Bounds on ground-state correlations in the t–J model on the triangular necklace at n = 1/2

Spin-½ electrons move on an infinite one-dimensional lattice with sites A, B and C in each cell, and the operators c are projected so that no site is doubly occupied. Each cell's bonds, with the far end's cell offset in brackets, are of three types:
  α (in triangles): A–B, A–C, with t = −1, J = 0.5
  β (in triangles): B–C, with t = −1, J = 0.5
  γ (backbone): A–A(1), with t = −0.25, J = 0.03
Coordination numbers are 4 for A, and 2 for B and C.

  H = Σ_bonds [−t T_ij + J(S_i·S_j − (1/4) n_i n_j)],

with T_ij = Σ_σ (c†_iσ c_jσ + h.c.), n_i = n_i↑ + n_i↓ and S_i the spin at i. There are n = 1/2 electrons per site, or 3/2 per cell, and e is the ground-state energy per site. What can be proved about ⟨n(B0) n(C0)⟩ and ⟨S(A0)·S(B0)⟩ and about other local means, in any ground state averaged over the translations and point symmetries of H? Sites are named by position, so B1 is site B of cell 1.

Bounds and proved ranges are rounded outwards (lower ends down, upper ends up), and a tiny safety margin can shift even round values. Percentages and ratios come from the printed numbers.

Averaging also over spin rotations changes none of the means bounded here. The state's expectation values (moments) have the given density, and obey four more kinds of constraint. Minimizing and maximizing a mean over all symmetric moments that do so is a semidefinite program, whose dual certifies the range.

Positivity: ⟨O†O⟩ ≥ 0 for every O on one bond, and for all linear combinations of the following. Operators are taken from windows: those of radius 0 to 3, counted in bonds, around the sites A0 A1 hold 2, 8, 14 and 20 sites. The largest supplies c_i. That of radius 1 supplies S_i; n_i; c†_i c_j; c_i c_j; ñ_i c_j; S_i c_j; S_i S_j; S_i c_l; ñ_i c_l. Here a pair i, j is a bond; l is two bonds from i; ñ_i = n_i − 2/3. Adjoints and all spin components are included. Positivity is also imposed for all O on the sites A0 B0 C0 A1. These involve 711 moments and give e ≥ −0.54268.

Energy: a ground state lies below every trial state. Uncorrelated sites, filled at random, have energy −51/1600. A Fermi sea with one fixed spin direction on each site (a net spin of 0.25 per site) gives e ≤ −0.53681. Matrix-product states of bond dimension 16 and 40 give e ≤ −0.53678 and −0.53683, the last with Sᶻ = 3/4 per cell. So the moments' energy is held below −0.53683.

Stationarity: ⟨[H, O]⟩ = 0 for every number-conserving O. A search among O of low degree gave 13 independent equations with no new moments, raising the bound to −0.54261. An example follows. We write S_ij = ½ c†_i σ c_j + h.c. (σ being the Pauli matrices).
O = Σ_σ c†_iσ c_jσ − h.c., with i = B0, j = A0, gives after merging equivalent terms
  2⟨n(A0)⟩ − 2⟨n(B0)⟩ + ⟨T(A0,B0)⟩ − ⟨T(B0,C0)⟩ − 0.5⟨T(B0,A1)⟩ + 0.5⟨n(A0) T(B0,C0)⟩ − 0.5⟨n(B0) T(A0,C0)⟩ − 2⟨S(A0)·S(B0,C0)⟩ + 2⟨S(B0)·S(A0,C0)⟩ + 0.25⟨n(A0) T(B0,A1)⟩ + 0.015⟨n(A1) T(A0,B0)⟩ − ⟨S(A0)·S(B0,A1)⟩ − 0.06⟨S(A1)·S(A0,B0)⟩ = 0.
From the best trial state's unrounded means these terms are about 0.711, −1.145, −0.320, 0.855, −0.101, −0.178, 0.160, 0.178, −0.160, −0.0004, −0.001, 0.0004 and 0.001, which cancel to three decimals. Without stationarity, the moments found at the lowest and highest ⟨n(B0) n(C0)⟩ make it 0.21 and −0.21.

Stability: the state is a ground state of H − μN for some chemical potential μ, so ⟨O†[H − μN, O]⟩ ≥ 0. This is imposed for linear combinations of one-site operators from the window of radius 1. Since μ is unknown, they have to conserve N. For Hermitian O it is the sum rule ⟨[O, [H, O]]⟩ ≥ 0:
  O = n(B0) gives −⟨T(A0,B0)⟩ − ⟨T(B0,C0)⟩ ≥ 0;
  O = Sᶻ(B0) gives −0.25⟨T(A0,B0)⟩ − (1/3)⟨S(A0)·S(B0)⟩ − 0.25⟨T(B0,C0)⟩ − (1/3)⟨S(B0)·S(C0)⟩ ≥ 0.

The table has the proved ranges as constraints are added, and then as some are weakened again.
constraints | ⟨n(B0) n(C0)⟩ | ⟨S(A0)·S(B0)⟩ | seconds
single bonds and energy | 0.000 to 0.684 | −0.3751 to 0.1025 | <0.1
positivity and energy | 0.100 to 0.219 | 0.0182 to 0.0559 | 4
+ stationarity | 0.127 to 0.190 | 0.0202 to 0.0536 | 4
+ stability | 0.127 to 0.190 | 0.0202 to 0.0536 | 4
no energy ceiling | 0.000 to 0.520 | −0.2813 to 0.1075 | 3
no energy ceiling and no stability | 0.000 to 0.520 | −0.2813 to 0.1251 | 3
For ⟨n(B0) n(C0)⟩, stationarity narrows the range by 47%. With no ceiling it is 8.3 times as wide. For ⟨S(A0)·S(B0)⟩, stationarity narrows the range by 11%. With no ceiling it is 12 times as wide.

With all constraints, the proved ranges are these, beside uncertified values.
mean | bonds apart | proved range | best trial state | mean field
⟨n(B0)⟩ | 0 | 0.500 to 0.576 | 0.572 | 0.569
⟨n(A0)⟩ | 0 | 0.349 to 0.500 | 0.355 | 0.361
⟨T(A0,A1)⟩ | 1 | −0.568 to −0.442 | −0.459 | −0.459
⟨T(A0,B0)⟩ | 1 | −0.464 to −0.287 | −0.320 | −0.326
⟨T(B0,C0)⟩ | 1 | −0.872 to −0.563 | −0.855 | −0.843
⟨T(A0,B1)⟩ | 2 | 0.181 to 0.263 | 0.202 | 0.202
⟨S(A0)·S(B0)⟩ | 1 | 0.0202 to 0.0536 | 0.0444 | 0.0448
⟨S(A0)·S(A1)⟩ | 1 | −0.093 to 0.038 | 0.018 | 0.019
⟨S(B0)·S(C0)⟩ | 1 | 0.019 to 0.048 | 0.036 | 0.037
⟨S(A0)·S(B1)⟩ | 2 | −0.077 to 0.061 | 0.048 | 0.049
⟨S(A0)·S(A2)⟩ | 2 | −0.165 to 0.061 | 0.032 | 0.033
⟨n(B0) n(C0)⟩ | 1 | 0.127 to 0.190 | 0.145 | 0.146
⟨n(A0) n(B0)⟩ | 1 | 0.174 to 0.218 | 0.178 | 0.179
⟨n(A0) n(A1)⟩ | 1 | 0.036 to 0.212 | 0.074 | 0.078
⟨n(A0) n(B1)⟩ | 2 | 0.181 to 0.261 | 0.193 | 0.196
⟨n(A0) n(A2)⟩ | 2 | 0.061 to 0.271 | 0.126 | 0.131

The sign of the spin correlation is ferromagnetic for ⟨S(A0)·S(B0)⟩ and ⟨S(B0)·S(C0)⟩, and left open for ⟨S(A0)·S(A1)⟩, ⟨S(A0)·S(B1)⟩ and ⟨S(A0)·S(A2)⟩. The ranges exclude none of the mean-field values. The energy itself is known to 1.1% of the 0.50496 gained over the uncorrelated sites: −0.54261 ≤ e ≤ −0.53683.